Bounds on the spin states of a ligand-bridged chain of four spin-1/2 ions, with an extra electron

The cluster has seven orbitals and 11 electrons, with model parameters in eV:
- ions A, B, C and D: orbital d₁ at ε = 0; U = 4
- ligands L, M and P: orbital p at ε = 0; no interaction
Each atom has Σ εᵢnᵢ + U Σ nᵢ↑nᵢ↓. The hopping −t Σσ (c†ᵢσ cⱼσ + h.c.) has t = 1.5 for A(d₁)–L(p), B(d₁)–L(p), B(d₁)–M(p), C(d₁)–M(p), C(d₁)–P(p) and D(d₁)–P(p).

E(S) is this finite model's lowest energy with total spin S, measured from 4 eV, the rounded minimum without hopping. Which spin is lowest, and how much of the Hilbert space does a proof need?

Bounds are rounded outwards (lower ones down, upper ones up, after a tiny safety margin that can shift even round values). Differences and percentages come from the printed numbers.

Write n(s) for an atom with n electrons and spin s. The atomic multiplets used below are
- A, B, C and D: 0(0) at 0; 1(1/2) at 0; 2(0) at 4
- L, M and P: 0 for any filling

Sort the states of spin S into classes by the multiplet on each atom, merging classes that differ by a symmetry of the bond pattern. If a state's parts have lengths xₖ, then ⟨H⟩ ≥ Σ fₖxₖ² − 2Σ τₖₗxₖxₗ, where fₖ is class k's atomic energy and τₖₗ, for l < k, is the norm of the hopping between two classes. So this comparison matrix's lowest eigenvalue bounds E(S) from below. The matrix has 40 classes for S = 1/2 and 19 classes for S = 3/2, of which the table lists the main ones.

class | A L B M C P D | f | τ to earlier rows, S = 1/2 | τ to earlier rows, S = 3/2 | x² at the bound, S = 1/2 | true weight
1 | 1(1/2) 2(0) 2(0) 2(0) 1(1/2) 2(0) 1(1/2) | 0 | – | – | 0.155 | 0.181
2 | 2(0) 2(0) 1(1/2) 2(0) 1(1/2) 2(0) 1(1/2) | 0 | – | – | 0.301 | 0.302
3 | 1(1/2) 2(0) 2(0) 1(1/2) 2(0) 2(0) 1(1/2) | 4 | 2.12 to 1 | 2.12 to 1 | 0.025 | 0.028
4 | 1(1/2) 2(0) 2(0) 2(0) 2(0) 1(1/2) 1(1/2) | 4 | 1.50 to 1 | 1.50 to 1 | 0.019 | 0.021
5 | 2(0) 1(1/2) 1(1/2) 2(0) 2(0) 2(0) 1(1/2) | 4 | 1.50 to 1 | 1.50 to 1 | 0.041 | 0.043
6 | 2(0) 1(1/2) 2(0) 2(0) 1(1/2) 2(0) 1(1/2) | 4 | 1.50 to 1, 1.50 to 2 | 1.50 to 1, 1.50 to 2 | 0.075 | 0.081
7 | 2(0) 2(0) 0(0) 2(0) 2(0) 2(0) 1(1/2) | 4 | 2.12 to 5 | no such state | 0.022 | 0.019
8 | 2(0) 2(0) 1(1/2) 1(1/2) 2(0) 2(0) 1(1/2) | 4 | 1.50 to 2, 2.12 to 7 | 1.50 to 2 | 0.056 | 0.051
9 | 2(0) 2(0) 1(1/2) 2(0) 0(0) 2(0) 2(0) | 4 | – | no such state | 0.019 | 0.016
10 | 2(0) 2(0) 1(1/2) 2(0) 1(1/2) 1(1/2) 2(0) | 4 | 1.50 to 2, 2.12 to 9 | 1.50 to 2 | 0.065 | 0.059
11 | 2(0) 2(0) 1(1/2) 2(0) 2(0) 1(1/2) 1(1/2) | 4 | 1.50 to 2 | 1.50 to 2 | 0.040 | 0.038
12 | 2(0) 2(0) 2(0) 1(1/2) 1(1/2) 2(0) 1(1/2) | 4 | 1.50 to 2 | 1.50 to 2 | 0.039 | 0.034
13 | 2(0) 1(1/2) 2(0) 1(1/2) 2(0) 2(0) 1(1/2) | 8 | 2.12 to 3, 1.50 to 5, 1.50 to 6, 1.50 to 8 | 2.12 to 3, 1.50 to 5, 1.50 to 6, 1.50 to 8 | 0.018 | 0.019
14 | 2(0) 1(1/2) 2(0) 2(0) 1(1/2) 1(1/2) 2(0) | 8 | 1.50 to 5, 1.50 to 6, 1.50 to 10 | 1.50 to 5, 1.50 to 6, 1.50 to 10 | 0.018 | 0.018
the rest | … | … | … | … | 0.107 | 0.090

With their entries unrounded, the whole matrices' lowest eigenvalues are at least −3.183 and −2.640. Next, keep all states below a cut in f. Alone they give an upper bound. Keeping their coupling to the rest, whose own block is replaced by floors from its comparison matrix, gives a lower bound. For S = 1/2 the cuts keep 8, 56 and 104 of 112 states. The last row is a verified diagonalization, and the others took 0.4 s in all.

method | E(1/2) | E(3/2)
classes by charge alone | ≥ −3.183 | ≥ −2.640
classes by multiplet | ≥ −3.183 | ≥ −2.640
cut at 1 eV | [−3.183, 0.001] | [−2.640, 0.001]
cut at 6 eV | [−3.183, −2.300] | [−2.640, −2.183]
cut at 10 eV | [−3.070, −2.977] | [−2.640, −2.610]
all states | [−3.0695, −3.0694] | [−2.6395, −2.6394]

For S = 1/2 the multiplet bound misses the last row's upper end by 0.1136 eV, or 3.7% of |E(1/2)|, which measures the gain from hopping. Making the true state's couplings between classes all negative changes nothing, so the slack comes from its parts not attaining the norms and floors. The ground state is a doublet, and the quartet is 429.9 to 430.1 meV higher. Given its upper bound, the rows down to classes by charge alone already exclude the other spin shown.

With every hopping scaled, the bound by multiplet and a numerical eigenvector give these brackets.

factor | E(1/2) | E(3/2) | width/|E(1/2)|
0.25 | [−0.2104, −0.2093] | [−0.20624, −0.20623] | 0.53%
0.5 | [−0.835, −0.820] | [−0.77780, −0.77779] | 1.8%
1.5 | [−6.443, −6.188] | [−5.01107, −5.01106] | 4.1%
2 | [−10.060, −9.669] | [−7.62847, −7.62846] | 4.0%